Anisotropic chiral Rabi model with a Stark term: fifth level of a sector

A doublet (σz = ±1, σ₊ = σ₋† = |↑⟩⟨↓|) couples to untruncated oscillators a and b. In units of a's quantum,
H = a†a + b†b + 0.5σz + 0.1σz a†a + 1.5(aσ₊ + a†σ₋) + 0.8(b†σ₊ + bσ₋).
Enclose the fifth-lowest eigenvalue E among the states that H connects to |0,0,↓⟩ (no quanta in a, none in b).

Bounds are rounded outwards (lower ones down, upper ones up). Gaps come from the printed numbers.

aσ₊ annihilates |0,0,↓⟩, and b†σ₊ and a†σ₋ alternately generate |0,0,↓⟩, |0,1,↑⟩, |1,1,↓⟩, |1,2,↑⟩, |2,2,↓⟩, …. In this chain d(n) = ⟨n|H|n⟩ and β(n) = ⟨n−1|H|n⟩², counting sites from 0.
|j,j,↓⟩: d(2j) = j + j − 0.5 − 0.1j = 1.9j − 0.5, β(2j) = 2.25j.
|j,j+1,↑⟩: d(2j+1) = j + (j+1) + 0.5 + 0.1j = 2.1j + 1.5, β(2j+1) = 0.64(j+1).
Thus d = −0.5, 1.5, 1.4, 3.6, 3.3, 5.7, 5.2, 7.8, … and β = 0, 0.64, 2.25, 1.28, 4.5, 1.92, 6.75, 2.56, ….

For any weight q > 0, a link can lower the energy by at most qψ(n)² + (β/q)ψ(n−1)², by a completed square. So H ≥ diag R, with R(n) = d(n) − q(n) − β(n+1)/q(n+1) and q(0) = 0. For the tail, q(2j) = 0.625j and q(2j+1) = 0.625(j+1) give
R(2j) = 1.9j − 0.5 − 0.625j − 1.024 = 1.275j − 1.524,
R(2j+1) = 2.1j + 1.5 − 0.625(j+1) − 3.6 = 1.475j − 2.725.
Beyond site 12, R(n) ≥ R(13) = 6.125 ≥ x = 3.114, so there the pivots of H − x, eliminated inwards by p(n) = d(n) − x − β(n+1)/p(n+1), are at least q(n). From q(13) = 4.375, rounding down:
p(12): 7.786 − 4.48/4.375 → 6.762
p(11): 8.886 − 13.5/6.762 → 6.889
p(10): 5.886 − 3.84/6.889 → 5.328
p(9): 6.786 − 11.25/5.328 → 4.674
p(8): 3.986 − 3.2/4.674 → 3.301
p(7): 4.686 − 9/3.301 → 1.959
p(6): 2.086 − 2.56/1.959 → 0.779
p(5): 2.586 − 6.75/0.779 → −6.079
p(4): 0.186 + 1.92/6.079 → 0.501
p(3): 0.486 − 4.5/0.501 → −8.497
p(2): −1.714 + 1.28/8.497 → −1.564
p(1): −1.614 + 2.25/1.564 → −0.176
p(0): −3.614 + 0.64/0.176 → 0.022
With four negative pivots, Sylvester's law of inertia allows at most four levels below x, so E ≥ 3.114.

Cutting the chain after site 12 can only raise each level (Ritz). At x = 3.116, rounding up:
p(12): 7.784 → 7.784
p(11): 8.884 − 13.5/7.784 → 7.15
p(10): 5.884 − 3.84/7.15 → 5.347
p(9): 6.784 − 11.25/5.347 → 4.681
p(8): 3.984 − 3.2/4.681 → 3.301
p(7): 4.684 − 9/3.301 → 1.958
p(6): 2.084 − 2.56/1.958 → 0.777
p(5): 2.584 − 6.75/0.777 → −6.103
p(4): 0.184 + 1.92/6.103 → 0.499
p(3): 0.484 − 4.5/0.499 → −8.534
p(2): −1.716 + 1.28/8.534 → −1.566
p(1): −1.616 + 2.25/1.566 → −0.179
p(0): −3.616 + 0.64/0.179 → −0.04
Five are negative, so E < 3.116.

Likewise, with more digits and enough sites to converge, for levels 1 to 6:
level | uncoupled | lower | upper
1 | −0.5 | −0.9742 | −0.9741
2 | 1.4 | −0.0166 | −0.0165
3 | 1.5 | 1.0998 | 1.0999
4 | 3.3 | 2.4513 | 2.4514
5 | 3.6 | 3.1150 | 3.1151
6 | 5.2 | 4.1067 | 4.1068
Levels 4 and 5 stay at least 0.663 apart.

Levels 4 to 6 have the mean spacing D ≈ 0.828. Each row is a separate certificate, whose pivots keep more digits than the worked ones.
last site kept | lower (pivots) | upper (chain cut there) | gap/D | time
4 | 0.22 (tail) | 5.77 | 6.7 | 3 ms
5 | 1.70 (tail) | 5.03 | 4.0 | 3 ms
7 | 3.07 | 3.20 | 0.16 | 3 ms
10 | 3.1139 | 3.1160 | 0.0025 | 4 ms
12 | 3.115005 | 3.115047 | 5.1e-5 | 4 ms
15 | 3.115029413 | 3.115029471 | 7.0e-8 | 4 ms
(tail): set by the least R further out.

The uncertified eigenvector's largest weights are 37% on |0,1,↑⟩, 34% on |1,1,↓⟩ and 11% on |2,2,↓⟩, with ⟨a†a⟩ ≈ 1.06, ⟨b†b⟩ ≈ 1.49 and ⟨σz⟩ ≈ −0.137.